Partition function of an Ising spin glass on the Petersen graph

Spins σ = ±1 on sites a to j have H = −ΣJσσ′ over 15 bonds.
J = 1: ab, ae, bc, ch, de
J = −1: af, cd, ej, fi, gi, gj, hj
J = 3: di
J = −3: bg, fh
Bound ln Z at kT = 2.

Bounds are rounded outwards (lower ones down, upper ones up), and the gaps between them come from the printed numbers.

As a trial state, keep only the tree ab, ae, af, bc, bg, di, fh, fi, hj. Correlations multiply along it, with t₁ = tanh(1/2) = 0.4621 and t₃ = tanh(3/2) = 0.9051, so the other bonds' J⟨σσ⟩ are: cd via bafi, −t₁⁴t₃; ch via baf, t₁³t₃; de via ifa, t₁³t₃; ej via afh, t₁³t₃; gi via baf, t₁³t₃; gj via bafh, −t₁³t₃². Gibbs–Bogoliubov adds (4t₁³t₃ − t₁⁴t₃ − t₁³t₃²)/T to 10 ln 2 + 6 ln cosh(1/2) + 3 ln cosh(3/2), so ln Z ≥ 10.336. Retuning the tree's correlations gives 10.432, with af moving most, to −0.76.

If a random tree contains each bond with probability ρ, then H is the mean of tree models with couplings J/ρ, and convexity bounds ln Z from above. With the two trees
af, bg, cd, ch, de, di, ej, fh, gj
ab, ae, bc, bg, di, fh, fi, gi, hj
equally likely, ln Z ≤ 10 ln 2 + 6 ln cosh(1) + 3 ln cosh(3/2) ≤ 12.101. Weighting all spanning trees by Π|J| makes ρ = |J| times the effective resistance: it runs from about 0.51 on fi to about 0.81 on bg. The unrounded values give 12.234.

Any n sites can hold Σρ ≤ n − 1, and within that limit the best ρ evens out |J|/ρ. Taking the densest part each time, and then contracting it, gives bg, with Σ|J| = 3 for one tree bond; then fh, with Σ|J| = 3 for one tree bond; then di, with Σ|J| = 3 for one tree bond; then the rest, with Σ|J| = 12 for six tree bonds. So ln Z ≤ 10 ln 2 + 3 ln cosh(3/2) + 6 ln cosh(1) ≤ 12.101, whatever the signs.

Splitting Z by the relative signs of some spins merges them into one, which feels the sum of their fields. Each line bounds one branch's ln Z with its own best ρ, after any constant ΣJσσ′/T among the merged spins.
b = g: field a + c − i − j; −3/2 + 9 ln 2 + 2 ln cosh(3/2) + 6 ln cosh(1) ≤ 9.052
b = −g: field a + c + i + j; 3/2 + 9 ln 2 + 2 ln cosh(3/2) + 6 ln cosh(1) ≤ 12.052
b = g = d: field a + e + 2i − j; −3/2 + 8 ln 2 + ln cosh(3/2) + 5 ln cosh(1) + ln cosh(1/2) ≤ 7.190
b = g = −d: field a + 2c − e − 4i − j; −3/2 + 8 ln 2 + ln cosh(2) + ln cosh(3/2) + 5 ln cosh(11/10) ≤ 8.786
b = −g = d: field a + e + 4i + j; 3/2 + 8 ln 2 + ln cosh(2) + ln cosh(3/2) + 4 ln cosh(1) + ln cosh(1/2) ≤ 11.081
b = −g = −d: field a + 2c − e − 2i + j; 3/2 + 8 ln 2 + ln cosh(3/2) + 6 ln cosh(13/12) ≤ 10.893
b = g = d = e: field 2a + 2i − 2j; −1 + 7 ln 2 + ln cosh(3/2) + 4 ln cosh(9/8) + ln cosh(1/2) ≤ 6.956
b = g = d = −e: field 2i; −2 + 7 ln 2 + ln cosh(3/2) + ln cosh(1) + 4 ln cosh(1/2) ≤ 4.622
b = g = −d = e: field 2a + 2c − 4i − 2j; −2 + 7 ln 2 + ln cosh(2) + ln cosh(3/2) + 4 ln cosh(5/4) ≤ 7.576
b = g = −d = −e: field 2c − 4i; −1 + 7 ln 2 + ln cosh(2) + ln cosh(3/2) + 2 ln cosh(1) + 2 ln cosh(1/2) ≤ 7.141
b = −g = d = e: field 2a + 4i; 2 + 7 ln 2 + ln cosh(2) + ln cosh(3/2) + 2 ln cosh(1) + 2 ln cosh(1/2) ≤ 10.141
b = −g = d = −e: field 4i + 2j; 1 + 7 ln 2 + ln cosh(2) + ln cosh(3/2) + 2 ln cosh(1) + 2 ln cosh(1/2) ≤ 9.141
b = −g = −d = e: field 2a + 2c − 2i; 1 + 7 ln 2 + ln cosh(3/2) + 4 ln cosh(9/8) + ln cosh(1/2) ≤ 8.956
b = −g = −d = −e: field 2c − 2i + 2j; 2 + 7 ln 2 + ln cosh(3/2) + 4 ln cosh(9/8) + ln cosh(1/2) ≤ 9.956
The table sums Z over these branches and those of further splits, giving each its own retuned tree for the lower bound. The spins are picked greedily for the upper bound, in an untimed search. Gaps are relative to ln Z − 10 ln 2, which by enumeration is 3.874.
spins merged | ln Z ≥ | ln Z ≤ | gap | time
bg | 10.432 | 12.101 | 43% | 0.09 s
bgd | 10.639 | 11.749 | 29% | 0.1 s
bgde | 10.748 | 11.126 | 9.8% | 0.2 s
bgdei | 10.762 | 11.127 | 9.4% | 0.3 s
bgdeih | 10.800 | 10.917 | 3.0% | 0.3 s
bgdeiha | 10.805 | 10.806 | 0.026% | 0.09 s

Of twelve rings of 5 bonds, abcde, abgje, bcdig, bchjg, cdejh, cdifh, dejgi and fhjgi are frustrated; of ten rings of 6 bonds, abcdif, abgjhf, aedchf and aejgif are frustrated. Enumeration gives the levels −17 (×2), −15 (×6), −13 (×16), −11 (×38), … and ln Z = 10.805. Bethe's choice ρ = 1 gives 10.939, which the bounds already show to be too high. At other temperatures, without branching, ln Z is bounded as follows.
T | tree ≥ | exact | reweighted ≤
8 | 7.18 | 7.23 | 7.33
4 | 7.90 | 8.07 | 8.43
1 | 18.07 | 18.17 | 21.81
1/2 | 34.74 | 34.75 | 42.70